Proving the ground-state spin of a seven-site cluster with 12 bonds as a site energy varies

The seven sites have one orbital each, and the 12 bonds are 1–2–…–7, 1–7, 2–7, 3–6, 4–6, 4–7 and 5–7. The Hamiltonian is H = −t Σ hᵢⱼ + U Σ nᵢ↑nᵢ↓, where hᵢⱼ = Σσ (c†ᵢσ cⱼσ + h.c.) hops along a bond. Here t = 1 and U = 8, so energies are in units of t.

Let H(λ) be this Hamiltonian with the energy of sites 4 and 6 raised by λ. E(S) is the finite model's lowest energy with nine electrons and total spin S. Which spin is lowest at each point of 2 ≤ λ ≤ 6?

Lower bounds are rounded down, intervals where the spin is proved are rounded inwards, and those that contain a crossing outwards. Percentages come from the printed intervals.

Values on a grid prove nothing in between, but each E is a minimum of functions linear in λ, and so is concave. It therefore lies above the chord through any two lower bounds, between their points, and below the straight line ⟨H(λ)⟩ of any one trial state, whose slope is that state's occupation of the shifted sites. The lower bounds below come from verified Cholesky factorizations (the numbers of multiplets are 490 for S = 1/2 and 224 for S = 3/2; 0.7 s in all), and the lines from the lowest state at each point, rounded upwards.

λ | E(1/2) ≥ | line above E(1/2) | E(3/2) ≥ | line above E(3/2) | other spins ≥
2 | 14.8788 | 10.4004 + 2.2393λ | 14.8295 | 10.3317 + 2.249λ | 15.9308
3 | 17.0558 | 10.704 + 2.1173λ | 17.0254 | 10.5889 + 2.1456λ | 18.2147
3.6 | 18.3068 | 10.9114 + 2.0544λ | 18.2958 | 10.7726 + 2.0899λ | 19.5408
3.9 | 18.9188 | 11.0179 + 2.0259λ | 18.9188 | 10.8727 + 2.0632λ | 20.1937
4 | 19.1209 | 11.0539 + 2.0168λ | 19.1246 | 10.9074 + 2.0544λ | 20.4100
5 | 21.0945 | 11.437 + 1.9316λ | 21.1354 | 11.3002 + 1.9671λ | 22.5425
6 | 22.9841 | 11.9028 + 1.8469λ | 23.0571 | 11.8082 + 1.8749λ | 24.6340

The lines above E(1/2) from λ = 5 and 6 meet at λ ≈ 5.49941, at a height of 22.0597. The nearest rival chord, under E(3/2), is at 22.0951 there and clears both ends too, so S = 1/2 on that whole interval. Between λ = 3 and 2, the chord under E(1/2) minus the line 10.5889 + 2.1456λ above E(3/2) goes from 0.0301 to −0.0013, which gives S = 3/2 from 3 down to 2.042. The points were chosen one at a time, each near the middle of a long stretch that was still open. Using every interval's chords and the lines from its two ends, they decide this much:

point added | proved | share of the range left open
2 and 6 | S = 3/2 on (2, 2.22); S = 1/2 on (5.66, 6) | 86%
4 | S = 3/2 on (2, 2.38); S = 1/2 on (3.98, 4.06) and (5.39, 6) | 73%
3 | S = 3/2 on (2, 3.37); S = 1/2 on (3.96, 4.06) and (5.39, 6) | 48%
5 | S = 3/2 on (2, 3.37); S = 1/2 on (3.96, 6) | 15%
3.6 | S = 3/2 on (2, 3.79); S = 1/2 on (3.94, 6) | 3.8%
3.9 | S = 3/2 on (2, 3.883); S = 1/2 on (3.904, 6) | 0.53%

The quartet and the doublet cross somewhere in 3.883 ≤ λ ≤ 3.904. At λ = 3.9 their lines' slopes are 2.0632 and 2.0259, so raising λ favours the doublet.